Blume–Capel model on the diamond lattice, with J₁, J₂, J₃, J₄, J₅ and D

The infinite diamond lattice has sites (0,0,0), (1,1,1), repeated with periods (2,2,0), (2,0,2) and (0,2,2), with metric R² = x² + y² + z². Each site has a spin S = 0 or ±1, and H = Σ J SᵢSⱼ + Σ D Sᵢ², counting each pair once, with couplings labelled by symmetry class.

class | R² | example | pairs per site
1 | 3 | (0,0,0) to (1,1,1) | 2
2 | 8 | (0,0,0) to (2,2,0) | 6
3 | 11 | (0,0,0) to (−3,1,1) | 6
4 | 16 | (0,0,0) to (4,0,0) | 3
5 | 19 | (0,0,0) to (3,3,1) | 6

Bound the ground-state energy per site, E₀, for (J₁, J₂, J₃, J₄, J₅, D) = (−6, 3, 3, 3, −3, −1), (−10, −1, 2, −2, 1, 4), (−5, −2, 2, 2, 1, 2) and (10, −3, −2, 2, −1, 6).

With spatial averages Q = ⟨S²⟩ and C = ⟨SᵢSⱼ⟩, the energy per site is E = 2J₁C₁ + 6J₂C₂ + 6J₃C₃ + 3J₄C₄ + 6J₅C₅ + DQ. An inequality that holds in every state of a small cluster can be averaged over all the cluster's symmetry images. That makes it a linear constraint on these moments in any configuration, periodic or not. Below, a, b, c, … are the values on a cluster's sites, in order, and brackets give the classes of their pairs. Each step adds a constraint that the last optimum violates, and minimizes E again. The steps were picked from a wider search, with the final certificate known.

For (−6, 3, 3, 3, −3, −1), E = −Q − 12C₁ + 18C₂ + 18C₃ + 9C₄ − 18C₅. Term by term, E ≥ −76 at the moments (Q, C₁, C₂, C₃, C₄, C₅) = (1, 1, −1, −1, −1, 1).
On the triangle a (2,−2,0), b (0,0,0), c (3,1,3) [ab in class 2; ac, bc in 5], the integer N = a+b−2c has ⟨N⟩ = 0 and ⟨N²⟩ = 6Q + 2C₂ − 8C₅, so N(N−1) ≥ 0 gives L₁ = 3Q + C₂ − 4C₅ ≥ 0. It was −2 at the last optimum; now linear programming gives E ≥ −67 at (1, 1, −1, −1, −1, 1/2).
On the triangle a (0,0,0), b (2,2,0), c (1,1,1) [ac, bc in 1; ab in 2], (2c−a−b)(2c−a−b−1) ≥ 0 gives L₂ = 3Q − 4C₁ + C₂ ≥ 0. It was −2; now E ≥ −61 at (1, 1/2, −1, −1, −1, 1/2).
On (0,0,0), (2,2,0), (3,−1,1) [ab in 2; ac, bc in 3], ab + ac + bc ≥ −1 in all 3³ states, so L₃ = 1 + C₂ + 2C₃ ≥ 0. It was −2; now E ≥ −43 at (1, 1/2, −1, 0, −1, 1/2).
On (0,0,0), (4,0,0), (1,1,1) [ac in 1; bc in 3; ab in 4], ab − ac − bc ≥ −1 in all 3³ states, so L₄ = 1 − C₁ − C₃ + C₄ ≥ 0. It was −1/2; now E ≥ −40 at (1, 1, 1, −1, −1, 1).
On (0,0,0), (−2,2,0), (1,1,1) [ac in 1; ab in 2; bc in 3], −ab − ac + bc ≥ −1 in all 3³ states, so L₅ = 1 − C₁ − C₂ + C₃ ≥ 0. It was −2; now E ≥ −274/7 at (1, 5/7, −1/7, −3/7, −5/7, 5/7).
On the sites of L₁, ab − ac − bc ≥ −1 in all 3³ states, so L₆ = 1 + C₂ − 2C₅ ≥ 0. It was −4/7; now E ≥ −34 at (1, 5/7, −1/7, −3/7, −5/7, 3/7).
The certificate is E + 34 = 12L₃ + 9L₄ + 3L₅ + 9L₆ + (1 − Q), in which no term is negative. From above, a search of periodic cells suggests S = −1 where x + y − z ≡ 0, 1 mod 8; otherwise S = +1 (4-site cell). Per cell SᵢSⱼ sums to 4 over 8, 0 over 24, −12 over 24, −12 over 12 and 12 over 24 pairs, and the moments are (1, 1/2, 0, −1/2, −1, 1/2), so E₀ = −34.
Relative to the ordering energy (a uniformly random configuration’s energy minus this one’s), −2/3 + 34 = 100/3, the gap went 126%, 99%, 81%, 27%, 18%, 15%, 0, and dropping one constraint reopens it to 54% (L₃), 7.7% (L₄), 18% (L₅) or 15% (L₆). The simpler choice of S = 0 everywhere has moments (0, 0, 0, 0, 0, 0), so the certificate's nonzero terms are L₃ = 1, L₄ = 1, L₅ = 1, L₆ = 1 and 1 − Q = 1, and it lies 12·1 + 9·1 + 3·1 + 9·1 + 1 = 34 above the lower bound.

For (−10, −1, 2, −2, 1, 4), E = 4Q − 20C₁ − 6C₂ + 12C₃ − 6C₄ + 6C₅. With L₁ to L₆, E ≥ −186/7 at (1, 5/7, −1/7, −3/7, 1, −1).
On the sites of L₄, (2a−b−c)(2a−b−c−1) ≥ 0 gives L₇ = 3Q − 2C₁ + C₃ − 2C₄ ≥ 0. It was −6/7; now E ≥ −24 at (1, 5/7, −1/7, −3/7, 4/7, −1).
On (0,0,0), (1,1,1), (3,3,1) [ab in 1; bc in 2; ac in 5], −ab + ac − bc ≥ −1 in all 3³ states, so L₈ = 1 − C₁ − C₂ + C₅ ≥ 0. It was −4/7; now E ≥ −144/7 at (1, 5/7, −1/7, −3/7, 4/7, −3/7).
On a (0,0,0), b (4,0,0), c (2,2,0), d (3,−1,1), e (1,1,1), add these lines, whose means follow the arrows:
  −(ae + bd + ce) → −3C₁
  ac − (bc + de) → −C₂
  ad + be + cd → 3C₃
  −ab → −C₄
Over 3⁵ states the least sum is −2, so L₉ = 2 − 3C₁ − C₂ + 3C₃ − C₄ ≥ 0. It was −13/7; now E ≥ −386/25 at (1, 3/5, −3/5, 1/25, 23/25, −1).
On a (1,3,−1), b (0,0,0), c (4,0,0), d (2,2,0), e (1,1,1), add:
  −(ad + be + de) → −3C₁
  ae + bd − cd → C₂
  ce − ab → 0, in class 3
  −bc → −C₄
  ac → C₅
Over 3⁵ states the least sum is −2, so L₁₀ = 2 − 3C₁ + C₂ − C₄ + C₅ ≥ 0. It was −58/25; now E ≥ −2702/195 at (79/195, 17/65, −11/65, −27/65, 9/65, −59/65).
On the sites of L₈, (3b−2a−c)(3b−2a−c−1) ≥ 0 gives L₁₁ = 7Q − 6C₁ − 3C₂ + 2C₅ ≥ 0. It was −8/195; now E ≥ −4030/291 at (119/291, 25/97, −49/291, −121/291, 43/291, −265/291).
On a (3,1,−1), b (0,0,0), c (1,1,1), d (3,3,1), e (0,2,2), add:
  −(bc + ce) → −2C₁
  ad + be − (ac + cd) → 0, in class 2
  ab + de → 2C₃
  ae + bd → 2C₅
Over 3⁵ states the least sum is −2, so L₁₂ = 1 − C₁ + C₃ + C₅ ≥ 0. It was −170/291; now E ≥ −610/47 at (51/94, 20/47, 9/94, −9/94, 16/47, −45/94).
On a (2,−2,0), b (0,0,0), c (4,0,0), d (2,2,0), e (3,−1,1), f (1,1,1) [ae, bf, ce, df in 1; ab, ac, bd, cd, ef in 2; af, be, cf, de in 3; ad, bc in 4], N = a−b+c−d−e+f has ⟨N⟩ = 0 and ⟨N²⟩ = 6Q − 8C₁ − 2C₂ + 8C₃ − 4C₄, so N(N−1) ≥ 0 gives L₁₃ = 3Q − 4C₁ − C₂ + 4C₃ − 2C₄ ≥ 0. It was −58/47; now E ≥ −34/3 at (43/51, 11/17, 1/17, −1/17, −3/17, −5/17).
The certificate is E + 34/3 = 4L₈ + 2L₉ + (4/3)L₁₀ + (2/3)L₁₂ + (4/3)L₁₃. Take S = −1 where z ≡ 0, 1, 5 mod 6; otherwise S = +1 (6-site cell). Per cell SᵢSⱼ sums to 4 over 12, 4 over 36, −4 over 36, 10 over 18 and −20 over 36 pairs, and the moments are (1, 1/3, 1/9, −1/9, 5/9, −5/9), so E₀ = −34/3.
Relative to the ordering energy, 8/3 + 34/3 = 14, the gap went 109%, 90%, 66%, 29%, 18%, 18%, 12%, 0, and dropping one constraint reopens it to 38% (L₈), 6.3% (L₉), 14% (L₁₀), 2.9% (L₁₂) or 12% (L₁₃). The simpler choice of S = −1 everywhere has moments (1, 1, 1, 1, 1, 1), so the certificate's nonzero term is L₁₂ = 2, and it lies (2/3)·2 = 4/3 above the lower bound.

For (−5, −2, 2, 2, 1, 2), E = 2Q − 10C₁ − 12C₂ + 12C₃ + 6C₄ + 6C₅. With L₁ to L₁₃, E ≥ −26 at (0, −1, 1, −1, −1, −1).
On (0,0,0), (2,2,0) [in class 2], (b−a)(b−a−1) ≥ 0 gives L₁₄ = Q − C₂ ≥ 0. It was −1; now E ≥ −24 at (1, −1, 1, −1, −1, −1).
On (0,0,0), (4,0,0), (2,2,0) [ac, bc in 2; ab in 4], (2c−a−b)(2c−a−b−1) ≥ 0 gives L₁₅ = 3Q − 4C₂ + C₄ ≥ 0. It was −2; now E ≥ −39/2 at (1, −1/4, 1/2, −3/4, −1, −1/2).
On a (2,0,−2), b (1,3,−1), c (0,0,0), d (4,0,0), e (2,2,0), f (3,3,1), g (2,0,2), add:
  −2(be + ef) → −4C₁
  2bf − (ae + ce + de + eg) → −2C₂
  ab + bc + df + fg → 4C₃
  ag + cd → 2C₄
  af + bd + bg + cf → 4C₅
Over 3⁷ states the least sum is −4, so L₁₆ = 2 − 2C₁ − C₂ + 2C₃ + C₄ + 2C₅ ≥ 0. It was −3/2; now E ≥ −15 at (1, −1/4, 1/2, −3/4, −1, 1/4).
On the sites of L₁₅, ab − ac − bc ≥ −1 in all 3³ states, so L₁₇ = 1 − 2C₂ + C₄ ≥ 0. It was −1; now E ≥ −38/3 at (2/3, 1/2, 0, −1/2, −1, 1/2).
On the rectangle a (3,1,−1), b (0,0,0), c (3,3,1), d (0,2,2) [ac, bd in 2; ab, cd in 3; ad, bc in 5], N = c+d−a−b has ⟨N⟩ = 0 and ⟨N²⟩ = 4Q − 4C₂ + 4C₃ − 4C₅, so N(N−1) ≥ 0 gives L₁₈ = Q − C₂ + C₃ − C₅ ≥ 0. It was −1/3; now E ≥ −12 at (5/7, 4/7, 1/7, −2/7, −5/7, 2/7).
The certificate is E + 12 = (2/3)L₉ + 4L₁₆ + (8/3)L₁₇ + 2L₁₈. Take S = −1 where x ≡ 1 mod 2; otherwise S = +1 (2-site cell). Per cell SᵢSⱼ sums to −4 over 4, 12 over 12, −12 over 12, 6 over 6 and −12 over 12 pairs, and the moments are (1, −1, 1, −1, 1, −1), so E₀ = −12.
Relative to the ordering energy, 4/3 + 12 = 40/3, the gap went 105%, 90%, 56%, 23%, 5.0%, 0, and dropping one constraint reopens it to 28% (L₁₆), 15% (L₁₇) or 5.0% (L₁₈). Dropping just L₉ costs nothing.

For (10, −3, −2, 2, −1, 6), E = 6Q + 20C₁ − 18C₂ − 12C₃ + 6C₄ − 6C₅. With L₁ to L₁₈, E ≥ −44 at (1, −1, 1, 1, 1, 1).
On the sites of L₅, (a−2b+c)(a−2b+c−1) ≥ 0 gives L₁₉ = 3Q + C₁ − 2C₂ − 2C₃ ≥ 0. It was −2; now E ≥ −35 at (1, −1, 0, 1, −1, 1/2).
On (0,0,0), (4,0,0), (1,−3,1) [ac in 3; ab in 4; bc in 5], (2c−a−b)(2c−a−b−1) ≥ 0 gives L₂₀ = 3Q − 2C₃ + C₄ − 2C₅ ≥ 0. It was −1; now E ≥ −34 at (1, −1, 1/3, 2/3, −1/3, 2/3).
On the sites of L₅, −ab + ac − bc ≥ −1 in all 3³ states, so L₂₁ = 1 + C₁ − C₂ − C₃ ≥ 0. It was −1; now E ≥ −25 at (2/3, −1, 0, 0, −1, 1/2).
On the sites of L₈, ab − ac − bc ≥ −1 in all 3³ states, so L₂₂ = 1 + C₁ − C₂ − C₅ ≥ 0. It was −1/2; now E ≥ −24 at (1/3, −1, 0, 0, −1, 0).
On the sites of L₄, ab + ac + bc ≥ −1 in all 3³ states, so L₂₃ = 1 + C₁ + C₃ + C₄ ≥ 0. It was −1; now E ≥ −20 at (7/15, −3/5, 1/5, 1/5, −3/5, 1/5).
On the square a (2,−2,0), b (0,0,0), c (4,0,0), d (2,2,0) [ab, ac, bd, cd in 2; ad, bc in 4], N = b+c−a−d has ⟨N⟩ = 0 and ⟨N²⟩ = 4Q − 8C₂ + 4C₄, so N(N−1) ≥ 0 gives L₂₄ = Q − 2C₂ + C₄ ≥ 0. It was −8/15; now E ≥ −98/5 at (2/5, −4/5, 0, 1/5, −2/5, 1/5).
On a (1,−1,−1), b (−1,1,−1), c (0,0,0), d (2,2,0), e (−1,−1,1), f (1,1,1), g (2,0,2), k (0,2,2), add:
  2(c² + f²) → 4Q
  3(ac + bc + ce + df + fg + fk) − 4cf → 14C₁
  2(ab + ae + be + dg + dk + gk) − 3(af + bf + cd + cg + ck + ef) → −6C₂
  −2(ad + ag + bd + bk + eg + ek) → −12C₃
  −2(ak + bg + de) → −6C₅
Over 3⁸ states the least sum is −6, so L₂₅ = 3 + 2Q + 7C₁ − 3C₂ − 6C₃ − 3C₅ ≥ 0. It was −18/5; now E ≥ −100/7 at (1, −5/7, 3/7, −1/7, −1/7, −1/7).
The certificate is E + 100/7 = (36/7)L₂₁ + (9/7)L₂₂ + (18/7)L₂₃ + (24/7)L₂₄ + (11/7)L₂₅ + (4/7)(1 − Q). Take S = −1 where x + y − z ≡ 0, 4, 9, 13 mod 16; otherwise S = +1 (8-site cell). Per cell SᵢSⱼ sums to −12 over 16, 24 over 48, −12 over 48, 0 over 24 and −12 over 48 pairs, and the moments are (1, −3/4, 1/2, −1/4, 0, −1/4), so −100/7 ≤ E₀ ≤ −27/2. The gap, (11/7)·(1/2) = 11/14, comes from L₂₅ = 1/2. The search did not close it.
Relative to the ordering energy, 4 + 27/2 = 35/2, the gap went 174%, 123%, 117%, 66%, 60%, 37%, 35%, 4.5%, and dropping one constraint widens it to 14% (L₂₁), 7.4% (L₂₂), 14% (L₂₃), 9.7% (L₂₄) or 35% (L₂₅). The simpler choice of S = −1 where x + y − z ≡ 0, 5 mod 8; otherwise S = +1 (4-site cell) has moments (1, −1/2, 0, 1/2, −1, −1/2), so the certificate's nonzero term is L₂₂ = 1, and it lies (9/7)·1 = 9/7 above the lower bound.

The searches whose results were kept took 1 s.